Certified bond orders and spin densities of the cation of 4-pyridone in the Pariser–Parr–Pople model

The neutral parent is C₅H₅NO, with the SMILES O=C1C=CNC=C1. Its seven heavy atoms, numbered in that order, have one π orbital each, and the seven bonds are 1–2–…–7 and 2–7. The Hamiltonian is H = −t Σ hᵢⱼ + Σ εᵢnᵢ + U Σ nᵢ↑nᵢ↓ + Σ Vᵢⱼ(nᵢ − zᵢ)(nⱼ − zⱼ), where hᵢⱼ = Σσ (c†ᵢσ cⱼσ + h.c.) hops along a bond. Here t = 2.4 eV and U = 11.26 eV. The site energy εᵢ is −4 eV on oxygen 1, −10 eV on nitrogen 5, and 0 elsewhere. The core charge zᵢ is 2 on atom 5, and 1 elsewhere. The geometry is idealized as flat, with bonds of 1.4 Å, regular rings and radial bonds from the rings. The last sum has each pair of atoms once. At r Å apart, Vᵢⱼ is Ohno's form U/√(1 + (Ur/14.4)²) rounded to 0.01 eV, which at the shortest distances gives 7.59 eV at 1.40 Å, 5.25 eV at 2.425 Å and 4.68 eV at 2.80 Å.

Consider the lowest state of this finite lattice model with seven π electrons and total spin S = Sᶻ = 1/2, or the equal mixture if there are several. We bound its expectation values of 12 local operators X, such as h₃₄, Sᶻ₁, n₃↑n₃↓ and S₃·S₄. A bond's order is ⟨hᵢⱼ⟩/2.

Bounds are rounded outwards (lower ones down, upper ones up, after a tiny safety margin that can shift even round values). Ratios and percentages come from the printed numbers.

The Hückel levels are −11.095, −5.696, −2.811, −2.400, 1.072, 2.400 and 4.530 eV, so seven free electrons leave an open shell, with one in the orbital at −2.400 eV. Atom by atom, the frontier orbital is (0, 0, 0.50, 0.50, 0, −0.50, −0.50) at −2.400 eV. A Lanczos vector of spin 1/2 over 1225 determinants shows that the lowest doublet has ⟨H⟩ ≤ −29.9161 eV, against −29.1480 eV for the best determinant found, a correlation energy of 0.7681 eV. So that doublet's ⟨X⟩ lies between the least and greatest values over all moments that obey its ceiling on ⟨H⟩, make ⟨A†B⟩ a positive semidefinite matrix, and have ⟨A†Z⟩ = 0 for Z = Σnᵢ − 7 and the total Sᶻ − 1/2 and S⁺. They are also invariant under the symmetry (3↔7, 4↔6). A and B run over 1, cᵢσ, nᵢ, nᵢ↑nᵢ↓, cᵢ↑cᵢ↓ and the spins Sᵢ and the families below, together with adjoints, spin-rotated images and i ↔ j.

level | added | moments | ⟨H⟩ ≥ | room under the ceiling | room/correlation energy | seconds for all X
1 | nᵢ↓cᵢ↑ on the 7 atoms | 252 | −32.5229 | 2.6068 | 339% | 4.4
2 | c†c and cc on all 21 pairs (the D, Q and G conditions) | 1124 | −30.0652 | 0.1491 | 19% | 210
3 | Sᶻᵢcⱼ↑ + S⁻ᵢcⱼ↓ on the 7 bonds; nᵢcⱼ↑ on the 7 bonds; c†ⱼ↓cᵢ↑cᵢ↓ on the 7 bonds | 1932 | −30.0455 | 0.1294 | 17% | 330
4 | stationarity conditions, ⟨[H, A†B]⟩ = 0, true of any eigenstate, for A and B of the form cᵢ↑ or nᵢ↓cᵢ↑ | 2002 | −30.0442 | 0.1281 | 17% | 380

Each end of each interval on ⟨X⟩ has its own verified certificate.

X | free electrons | level 1 | level 2 | level 3 | level 4 | symmetry-averaged trial state
h₁₂ | 0.935 | [−0.47, 1.98] | [0.70, 1.44] | [0.735, 1.415] | [0.953, 1.208] | 1.093
h₂₃ | 1.081 | [0.12, 1.42] | [0.80, 1.20] | [0.824, 1.182] | [0.942, 1.088] | 1.026
h₃₄ | 1.081 | [0.45, 1.87] | [1.15, 1.49] | [1.168, 1.481] | [1.233, 1.401] | 1.343
h₄₅ | 0.630 | [0.38, 1.42] | [1.02, 1.30] | [1.038, 1.290] | [1.107, 1.236] | 1.191
h₃₄ − h₂₃ | 0.00000 | [−0.83, 1.53] | [0.01, 0.63] | [0.041, 0.602] | [0.178, 0.427] | 0.317
Sᶻ₁ | 0.000 | [−0.25, 0.51] | [0.21, 0.44] | [0.224, 0.427] | [0.280, 0.382] | 0.341
Sᶻ₂ | 0.000 | [−0.24, 0.39] | [−0.097, 0.007] | [−0.094, 0.002] | [−0.067, −0.020] | −0.052
Sᶻ₃ | 0.125 | [−0.23, 0.34] | [0.015, 0.162] | [0.020, 0.157] | [0.059, 0.116] | 0.091
n₃↑n₃↓ | 0.148 | [−0.01, 0.50] | [0.068, 0.198] | [0.074, 0.195] | [0.099, 0.160] | 0.135
n₅↑n₅↓ | 0.874 | [−0.01, 0.90] | [0.20, 0.48] | [0.218, 0.467] | [0.276, 0.402] | 0.343
S₂·S₃ | −0.110 | [−0.64, 0.64] | [−0.223, −0.082] | [−0.215, −0.086] | [−0.201, −0.098] | −0.146
S₃·S₄ | −0.086 | [−0.63, 0.63] | [−0.328, −0.181] | [−0.320, −0.184] | [−0.306, −0.194] | −0.244

Level 2 proves that bond 3–4 has a higher order than 2–3 and that the interaction lowers ⟨S₃·S₄⟩. Level 4 proves that the spin density on atom 2 is negative. No level proves that the interaction lowers ⟨n₃↑n₃↓⟩, as in the trial state. Subtracting level 4's intervals of h₃₄ and h₂₃ would give [0.145, 0.459], 1.26 times as wide as bounding the difference itself. Stationarity narrows the intervals by 18% for S₃·S₄ up to 63% for h₁₂.

A worse trial state raises the ceiling. At level 3 the interval for h₂₃ then grows like this:

ceiling raised by | room | interval | width/√room
0 | 0.1294 | [0.824, 1.182] | 1.0
0.1 | 0.2294 | [0.751, 1.225] | 0.99
0.4 | 0.5294 | [0.591, 1.299] | 0.97
2 | 2.1294 | [0.095, 1.409] | 0.90

From the first row to the third, the width goes as the room to the power 0.48, near the ½ expected if the least energy at fixed ⟨X⟩ is quadratic in ⟨X⟩.